Density-matrix bounds for HOCl⁺ as the O–H bond stretches, (9e, 7o)

The model geometry is Cs, with these bond lengths in Å: Cl–O 1.58; O–H 1.00. Angle: H–O–Cl 110°. From there O–H is set to r = 0.8, 1, 1.2, 1.4 and 1.7 Å, the pieces moving rigidly. At each point H is the Coulomb Hamiltonian of 9 electrons in the 7 natural orbitals of a ²A″ CASSCF/cc-pVDZ solution, with 8 inner orbitals (7 a′, 1 a″) kept full. This finite model is defined by its integrals in double precision, and its lower bounds say nothing about the continuum.

Orbitals at 1 Å (Cs labels; main atomic weights):
1 (a′): on O; O 2s 76%, O 2p 13%
2 (a′): σ(O–H); O 2p 69%, H 1s 24%
3 (a″): π(Cl–O); O 2p 53%, Cl 3p 46%
4 (a′): σ(Cl–O); O 2p 58%, Cl 3p 38%
5 (a″): π*(Cl–O); Cl 3p 54%, O 2p 46%
6 (a′): σ*(Cl–O); Cl 3p 51%, O 2p 32%
7 (a′): σ*(O–H); H 1s 60%, O 2p 18%, non-valence 15%

E(r) is H's lowest doublet eigenvalue, in millihartree (mEh) from −534.475 hartree. The correlation energy will mean its depth below Φ, the high-spin determinant of these orbitals with most weight in that state. How do the lower bounds hold up along this path, and what do they prove about its shape?

Energy bounds are rounded outwards (lower ones down, upper ones up). The gaps and percentages that follow come from the printed numbers.

⟨H⟩ is linear in the one- and two-electron density matrices (the moments), so its minimum under conditions that every state obeys is a lower bound, here certified in interval arithmetic. The minimizing moments are called the optimum. With annihilators a, occupations n = a†a and their total N, ⟨B†B⟩ ≥ 0 for any linear combination B of monomials aa (D), a†a† (Q) or a†a (G). For aaa (T1) or a†aa (T2), the three-electron terms cancel in ⟨B†B + BB†⟩ ≥ 0. With S_z = S = 1/2, the sum rules are ⟨X(N↑ − 5)⟩ = ⟨X(N↓ − 4)⟩ = ⟨XS₊⟩ = 0 for X = 1 or a†a.

Full CI gives the trial state Ψ (²A″), which is numerically exact, so the gaps below are the lower bounds' own slack.
r | natural occupations | weight of Φ | correlation energy | E ≤
0.8 Å | 2.00 1.99 1.97 1.95 1.03 0.05 0.01 | 0.95 | 84.4 | −42.180
1 Å | 2.00 1.98 1.97 1.95 1.03 0.06 0.02 | 0.95 | 93.9 | −93.791
1.2 Å | 2.00 1.97 1.96 1.95 1.03 0.06 0.04 | 0.94 | 104 | −75.174
1.4 Å | 2.00 1.97 1.95 1.94 1.03 0.06 0.06 | 0.92 | 114 | −41.800
1.7 Å | 2.00 1.97 1.94 1.88 1.03 0.12 0.06 | 0.89 | 131 | 4.349

Lower bounds, with each gap as a share of the correlation energy:
r | DQ | DQG | DQG+T1 | DQG+T1+T2
0.8 Å | −273 (273%) | −47.12 (5.9%) | −45.16 (3.5%) | −42.371 (0.23%)
1 Å | −378 (303%) | −99.60 (6.2%) | −97.31 (3.7%) | −94.146 (0.38%)
1.2 Å | −413 (325%) | −81.75 (6.3%) | −79.19 (3.9%) | −75.716 (0.52%)
1.4 Å | −426 (337%) | −49.14 (6.4%) | −46.29 (3.9%) | −42.494 (0.61%)
1.7 Å | −436 (336%) | −4.27 (6.6%) | −0.75 (3.9%) | 3.482 (0.66%)
mean seconds | 0.3 | 0.5 | 0.9 | 6.9

Next is the DQG optimum, uncertified. An eigenvalue is the least value of a condition's mean square over B with coefficients of norm 1 (– if above −10⁻⁵).
r | DQG gap | largest difference from Ψ's occupations | T1 eigenvalue | T2 eigenvalue | gap closed by T1
0.8 Å | 4.94 | 0.0065 | −0.0022 | −0.0039 | 40%
1 Å | 5.809 | 0.0071 | −0.0035 | −0.0054 | 39%
1.2 Å | 6.576 | 0.0073 | −0.0050 | −0.0073 | 39%
1.4 Å | 7.34 | 0.0076 | −0.0061 | −0.0090 | 39%
1.7 Å | 8.619 | 0.011 | −0.0084 | −0.012 | 41%

At 1 Å, Ψ has the leading weights |2222100⟩ 0.947, |2211210⟩ 0.025, |2220120⟩ 0.011 (digits are occupations of that point's natural orbitals, in order). The DQG optimum violates T1, for example on orbitals 2 [σ(O–H)], 4 [σ(Cl–O)], 6 [σ*(Cl–O)] and 7 [σ*(O–H)]. Take B₁ = a₆↓a₂↓a₂↑ and B₂ = a₇↓a₄↓a₂↑ (braces are anticommutators).
rounded mean of | Ψ | DQG
{B₁†, B₁} = n₂↑n₂↓n₆↓ + (1−n₂↑)(1−n₂↓)(1−n₆↓) = 1 − n₂↑ − n₂↓ − n₆↓ + n₂↑n₂↓ + n₂↑n₆↓ + n₂↓n₆↓ | 0.0300 | 0.0310
{B₂†, B₂} = n₂↑n₄↓n₇↓ + (1−n₂↑)(1−n₄↓)(1−n₇↓) | 0.0037 | 0.0018
{B₁†, B₂} = [n₂↑ + (1−n₂↑)]a†₂↓a†₆↓a₇↓a₄↓ = a†₂↓a†₆↓a₇↓a₄↓ | 0.0094 | 0.0105
In the last column the cross term's size exceeds the Cauchy–Schwarz limit √(0.0310×0.0018) = 0.0075. For B = B₁ − 3B₂, ⟨B†B + BB†⟩ = 0.0310 + 9×0.0018 − 6×0.0105 = −0.0158, against 0.0069 in Ψ. Alone, this 2×2 block gains next to nothing.

That optimum also violates T2, for example on orbitals 2 [σ(O–H)], 4 [σ(Cl–O)], 6 [σ*(Cl–O)] and 7 [σ*(O–H)]. Take B₁ = a†₄↓a₇↑a₂↑ and B₂ = a†₇↓a₇↑a₆↑.
rounded mean of | Ψ | DQG
{B₁†, B₁} = n₂↑(1−n₄↓)n₇↑ + (1−n₂↑)n₄↓(1−n₇↑) = n₄↓ − n₂↑n₄↓ + n₂↑n₇↑ − n₄↓n₇↑ | 0.0002 | 0.0010
{B₂†, B₂} = n₆↑n₇↑(1−n₇↓) + (1−n₆↑)(1−n₇↑)n₇↓ | 0.0021 | 0.0004
{B₁†, B₂} = [n₇↑ + (1−n₇↑)]a†₂↑a†₇↓a₆↑a₄↓ = a†₂↑a†₇↓a₆↑a₄↓ | −0.0004 | −0.0021
In the last column the cross term's size exceeds the Cauchy–Schwarz limit √(0.0010×0.0004) = 0.0006. For B = B₁ + B₂, ⟨B†B + BB†⟩ = 0.0010 + 0.0004 − 2×0.0021 = −0.0028, against 0.0015 in Ψ. Alone, this 2×2 block gains next to nothing.

At 1.7 Å, where the DQG gap is largest in mEh, Ψ has the leading weights |2222100⟩ 0.893, |2220120⟩ 0.048, |2112201⟩ 0.023. The DQG optimum violates T2, for example on orbitals 3 [σ(Cl–O)], 6 [σ*(O–H)] and 7 [σ*(Cl–O)]. For B = a†₆↑a₇↓a₃↓, {B†, B} = n₃↓(1−n₆↑)n₇↓ + (1−n₃↓)n₆↑(1−n₇↓) = n₆↑ − n₃↓n₆↑ + n₃↓n₇↓ − n₆↑n₇↓ has the mean 0.002 in Ψ, but −0.003 in that optimum. Alone, this inequality gives E ≥ −4.24, closing 0.3% of the gap.

That optimum also violates T1, for example on orbitals 3 [σ(Cl–O)], 4 [σ(O–H)] and 7 [σ*(Cl–O)]. For B = a₇↓a₄↑a₃↓, {B†, B} = n₃↓n₄↑n₇↓ + (1−n₃↓)(1−n₄↑)(1−n₇↓) = 1 − n₃↓ − n₄↑ − n₇↓ + n₃↓n₄↑ + n₃↓n₇↓ + n₄↑n₇↓ has the mean 0.0023 in Ψ, but −0.0020 in that optimum. Alone, this inequality gains next to nothing.

One point's lower bound and another's upper bound enclose E(1.7 Å) − E(1 Å), which the trial energies put at 98.14.
conditions | at least | at most | width over that
DQG | −4.27 − (−93.791) = 89.521 | 4.349 − (−99.60) = 103.949 | 15%
DQG+T1 | −0.75 − (−93.791) = 93.041 | 4.349 − (−97.31) = 101.659 | 8.8%
DQG+T1+T2 | 3.482 − (−93.791) = 97.273 | 4.349 − (−94.146) = 98.495 | 1.2%
DQG proves that 1 Å is the lowest of these points in this orbital space, whereas DQ cannot rule out 0.8 Å, 1.2 Å, 1.4 Å or 1.7 Å.